Delsarte–Yudin bounds for 36 quaternionic lines on ℍP³ with the Gaussian core exp(−6r²)

N = 36 lines in quaternionic 4-space act as classical particles. Unit vectors x and y have the distance r = √(1 − |⟨x,y⟩|²). The energy E sums exp(−6r²) over all 630 pairs, and E₀ is its minimum.

Bounds are rounded outwards (lower ones down, upper ones up). Gaps come from the printed bounds.

With t = |⟨x,y⟩|², a pair has f(t) = exp(6t − 6). The zonal polynomials of ℍP³ are P₁ = (4t − 1)/3, P₂ = (15t² − 9t + 1)/7, P₃ = (55t³ − 55t² + 15t − 1)/14, P₄ = (1001t⁴ − 1430t³ + 660t² − 110t + 5)/126, … By the addition theorem, each structure factor S_k = 1 + (1/18) Σ_pairs P_k(t) is a sum of squares. For h = Σ c_k P_k,
E = 648 c₀ − 18 h(1) + Σ_pairs (f − h) + 18 Σ_(k≥1) c_k S_k,
so E₀ ≥ 648 c₀ − 18 h(1) if h ≤ f and c₁, c₂, … ≥ 0.

Where should h touch f? The uniform moments are ⟨t^j⟩ = 1/4, 1/12, 1/30, … If S₁ to S_m vanished, a particle's 35 partners would have Σ t^j = 36⟨t^j⟩ − 1 = 8, 2, 1/5, … up to j = m. Rule m, the Gauss or Radau quadrature for these sums, puts w partners at each root t of a polynomial. As f's derivatives are nonnegative, its Hermite interpolant there is an h ≤ f. Each has c_k ≥ 0, and proves E₀ ≥ 18 Σ w f. The last column is the rule's own 1 + Σ w P_(m+1)(t), which no real configuration can make negative. All entries are calculated from the unrounded t and w.
m | polynomial | t (w) | f(t) | lower bound | S_(m+1)
1 | 35t − 8 | 8/35 (35) | 0.009769 | 6.154 | −0.37
2 | t(4t − 1) | 0 (3), 1/4 (32) | 0.002479, 0.01111 | 6.53263462 | 1.2
At m = 3, 10t² + 15t − 4 has a root outside (0, 1). Rule 2 has S₄ = 1.2, S₅ = 0.81, S₆ = 1.1, S₇ = 0.99, S₈ = 1.0, and nothing negative up to k = 14, so by duality those degrees add nothing.

The best of 1000 numerical descents has, numerically, the same distances around every particle. Its pairs lie at t = 0 (×54), 1/4 (×576), where f = 0.002479, 0.01111. Its verified energy gives 6.53263462 ≤ E₀ ≤ 6.53263463. Random positions average 10.931, so the correlation energy (the amount that the upper bound saves) is 4.398. Relative to the correlation energy, the gap is 8.6% at degree 1 and under 10⁻⁵% at 2.

This configuration is thus optimal to the accuracy shown. Numerically it has S₁ = 0, S₂ = 0, S₃ = 1.18, S₄ = 1.20.